Where Temple's bound loses for ¹A₁, ³A₁ and ³E in HeH₃³⁺ (regular tetrahedron, R = 1.5 bohr)

Two electrons move in the continuum around fixed nuclei: He, H(1), H(2) and H(3) form a regular tetrahedron of edge R, where R = 1.5. In atomic units Ĥ = h₁ + h₂ + 1/r₁₂, with h = −∇²/2 − 2/r_He − 1/r_H(1) − 1/r_H(2) − 1/r_H(3). Energies omit the nuclear repulsion, 3·1/1.5 + 3·2/1.5 = 6. The point group is C3v, with He at (0, 0, 0.73), H(1) at (0.87, 0, −0.49), H(2) at (−0.43, 0.75, −0.49) and H(3) at (−0.43, −0.75, −0.49). In each of the sectors ¹A₁ (totally symmetric), ³A₁ and ³E (transforming like x), the levels are E₀ ≤ E₁ ≤ …, with each multiplet counted once. How is a trial function's residual spread over kinetic energy, and what does weighting it gain?

Bounds are rounded outwards (lower ones and ρ down, upper ones up), and gaps and percentages come from the printed numbers. Gaps, w and w·m are rounded up, and shares of ‖r‖² down.

Certified lower bounds on the levels of h include −4.154 (1a₁), −2.852 (2a₁), −2.375 (1e), −1.683 (3a₁), −1.425 (4a₁), −1.409 (2e) and −1.301 (3e). Their sums bound the levels of Ĥ, as the repulsion is positive. Bazley's projection, 1/r₁₂ ≥ (Q r₁₂ Q)⁻¹ with Q spanned by the pairs of 36 orbitals, restores part of it:

sector | some low configurations without repulsion | Bazley's E₀ ≥ | Bazley's E₁ ≥
¹A₁ | (1a₁)² −8.308, 1a₁ 2a₁ −7.006, 1a₁ 3a₁ −5.837 | −7.329 | −6.106
³A₁ | 1a₁ 2a₁ −7.006, 1a₁ 3a₁ −5.837, 1a₁ 4a₁ −5.579 | −6.391 | −5.369
³E | 1a₁ 1e −6.529, 1a₁ 2e −5.563, 1a₁ 3e −5.455 | −5.947 | −5.092

For a normalized ψ of K symmetrized correlated Gaussians, λ = ⟨Ĥ⟩ is an upper bound and r = (Ĥ − λ)ψ is the residual. If λ < ρ ≤ E₁, then (Ĥ − E₀)(Ĥ − ρ) ≥ 0, which gives Temple's E₀ ≥ λ − ‖r‖²/(ρ − λ). Even with half its kinetic energy, h is certified to stay above −6.4. So with T the electrons' kinetic energy and any s > 0, Ĥ + c ≥ (T + s)/2 for c = 12.8 + s/2. Dividing the product by Ĥ + c discounts the residual's short wavelengths, and gives the weighted bound E₀ ≥ λ − μ(ρ + c)/(ρ − λ) for a certified μ ≥ 2⟨r|(T + s)⁻¹|r⟩. Both norms are rounded up far enough to cover the rounding of λ.

Both norms come from m(t) = ⟨r|exp(−tT)|r⟩, in which kinetic energies above about 1/t are damped: ‖r‖² = m(0), and μ must be at least 2∫exp(−st)m(t)dt over t > 0. That integrand is convex, so trapezoids overestimate it, and any μ ≥ Σ w·m will do. The weight w is exp(−st) times the lengths of the intervals beside t, with 2/s for the unbounded one. Each sector's first table has m for several bases, and that sum for the largest, all rounded up. Its second compares some smaller bases' gaps with their error, estimated by the height δ of their λ above the best one.

¹A₁ has ρ = −6.106, s = 2 and c = 13.8:

t | m, K = 8 | m, K = 32 | m, K = 128 | w | w·m
0 | 2.94 | 0.708 | 0.103 | 5.00×10⁻⁶ | 5.15×10⁻⁷
5×10⁻⁶ | not computed | not computed | 0.0121 | 2.00×10⁻⁵ | 2.42×10⁻⁷
2×10⁻⁵ | not computed | not computed | 0.00496 | 9.50×10⁻⁵ | 4.72×10⁻⁷
0.0001 | not computed | 0.121 | 0.00160 | 0.000480 | 7.68×10⁻⁷
0.0005 | 1.21 | 0.0420 | 0.000475 | 0.00190 | 9.03×10⁻⁷
0.002 | 0.529 | 0.0158 | 0.000161 | 0.00947 | 1.53×10⁻⁶
0.01 | 0.175 | 0.00456 | 4.76×10⁻⁵ | 0.0471 | 2.25×10⁻⁶
0.05 | 0.0426 | 0.00103 | 1.07×10⁻⁵ | 0.172 | 1.85×10⁻⁶
0.2 | 0.00783 | 0.000170 | 1.50×10⁻⁶ | 0.637 | 9.56×10⁻⁷
1 | 0.000477 | 8.94×10⁻⁶ | 6.04×10⁻⁸ | 0.244 | 1.48×10⁻⁸

The sum is at most 9.51×10⁻⁶. With μ = 9.51×10⁻⁶ and λ = −7.2745893 the gap is 9.51×10⁻⁶·7.694/1.1685893 ≤ 0.0000627, against Temple's 0.103/1.1685893 ≤ 0.0882. So E₀ ∈ [−7.2746520, −7.2745893].

K | λ | δ | ‖r‖² | μ | Temple gap/δ | weighted gap/δ
2 | −7.151 | 0.124 | 6.27 | 0.249 | 48 | 15
4 | −7.233 | 0.0416 | 4.49 | 0.0896 | 96 | 15
8 | −7.260 | 0.0146 | 2.94 | 0.0295 | 174 | 13
16 | −7.2724 | 0.00219 | 1.30 | 0.00528 | 509 | 16
32 | −7.27427 | 0.000319 | 0.708 | 0.000861 | 1900 | 18

³A₁ has ρ = −5.369, s = 2 and c = 13.8:

t | m, K = 8 | m, K = 32 | m, K = 128 | w | w·m
0 | 2.74 | 0.675 | 0.113 | 5.00×10⁻⁶ | 5.65×10⁻⁷
5×10⁻⁶ | not computed | not computed | 0.0119 | 2.00×10⁻⁵ | 2.38×10⁻⁷
2×10⁻⁵ | not computed | not computed | 0.00400 | 9.50×10⁻⁵ | 3.80×10⁻⁷
0.0001 | not computed | 0.114 | 0.00115 | 0.000480 | 5.52×10⁻⁷
0.0005 | 1.08 | 0.0417 | 0.000414 | 0.00190 | 7.87×10⁻⁷
0.002 | 0.480 | 0.0172 | 0.000175 | 0.00947 | 1.66×10⁻⁶
0.01 | 0.169 | 0.00521 | 6.05×10⁻⁵ | 0.0471 | 2.85×10⁻⁶
0.05 | 0.0428 | 0.00110 | 1.43×10⁻⁵ | 0.172 | 2.46×10⁻⁶
0.2 | 0.00714 | 0.000167 | 2.11×10⁻⁶ | 0.637 | 1.35×10⁻⁶
1 | 0.000422 | 1.12×10⁻⁵ | 1.02×10⁻⁷ | 0.244 | 2.49×10⁻⁸

The sum is at most 1.09×10⁻⁵. With μ = 1.09×10⁻⁵ and λ = −6.3788239 the gap is 1.09×10⁻⁵·8.431/1.0098239 ≤ 0.0000911, against Temple's 0.113/1.0098239 ≤ 0.112. So E₀ ∈ [−6.3789150, −6.3788239].

K | λ | δ | ‖r‖² | μ | Temple gap/δ | weighted gap/δ
2 | −6.245 | 0.134 | 6.10 | 0.237 | 52 | 17
4 | −6.328 | 0.0508 | 4.20 | 0.0882 | 86 | 15
8 | −6.366 | 0.0128 | 2.74 | 0.0280 | 215 | 18
16 | −6.3760 | 0.00282 | 1.60 | 0.00661 | 563 | 20
32 | −6.37846 | 0.000364 | 0.675 | 0.000908 | 1837 | 21

³E has ρ = −5.092, s = 2 and c = 13.8:

t | m, K = 8 | m, K = 32 | m, K = 128 | w | w·m
0 | 1.85 | 0.651 | 0.104 | 2.00×10⁻⁵ | 2.08×10⁻⁶
2×10⁻⁵ | not computed | not computed | 0.00945 | 0.000100 | 9.45×10⁻⁷
0.0001 | not computed | 0.179 | 0.00378 | 0.000480 | 1.82×10⁻⁶
0.0005 | not computed | 0.0649 | 0.00139 | 0.00190 | 2.65×10⁻⁶
0.002 | 0.354 | 0.0251 | 0.000559 | 0.00947 | 5.30×10⁻⁶
0.01 | 0.151 | 0.00683 | 0.000197 | 0.0471 | 9.28×10⁻⁶
0.05 | 0.0524 | 0.00163 | 5.22×10⁻⁵ | 0.172 | 8.98×10⁻⁶
0.2 | 0.0120 | 0.000259 | 8.56×10⁻⁶ | 0.637 | 5.46×10⁻⁶
1 | 0.000722 | 1.52×10⁻⁵ | 6.84×10⁻⁷ | 0.244 | 1.67×10⁻⁷

The sum is at most 3.67×10⁻⁵. With μ = 3.67×10⁻⁵ and λ = −5.927189 the gap is 3.67×10⁻⁵·8.708/0.835189 ≤ 0.000383, against Temple's 0.104/0.835189 ≤ 0.125. So E₀ ∈ [−5.927572, −5.927189].

K | λ | δ | ‖r‖² | μ | Temple gap/δ | weighted gap/δ
1 | −5.581 | 0.346 | 3.49 | 0.453 | 21 | 23
2 | −5.783 | 0.144 | 4.28 | 0.228 | 43 | 20
4 | −5.881 | 0.0462 | 3.18 | 0.0846 | 87 | 20
8 | −5.912 | 0.0152 | 1.85 | 0.0312 | 148 | 22
16 | −5.9236 | 0.00359 | 1.35 | 0.00807 | 452 | 24

At most 2.72 m(t) of ‖r‖² can lie at kinetic energies T < 1/t, so the rest lies higher. That share is shown for the largest basis, using a lower bound on its ‖r‖². The table also gives the factors by which the error and the two norms fall as K grows, and the enclosure's width relative to the ionization energy (the ion's ground energy, from a separate trial function, less this level's upper bound: −4.153 + 7.274 = 3.121 for ¹A₁, −4.153 + 6.378 = 2.225 for ³A₁, −4.153 + 5.927 = 1.774 for ³E).

sector | share of ‖r‖² | K | δ falls by | μ by | ‖r‖² by | width | seconds for the largest basis
¹A₁ | 1 − 2.72·0.00496/0.102 ≥ 86% at T > 50000 | 8 → 32 | 46 | 34 | 4.2 | 0.0020% | 70
³A₁ | 1 − 2.72·0.0119/0.112 ≥ 71% at T > 200000 | 8 → 32 | 35 | 31 | 4.1 | 0.0041% | 64
³E | 1 − 2.72·0.00945/0.103 ≥ 75% at T > 50000 | 4 → 16 | 13 | 10 | 2.4 | 0.022% | 64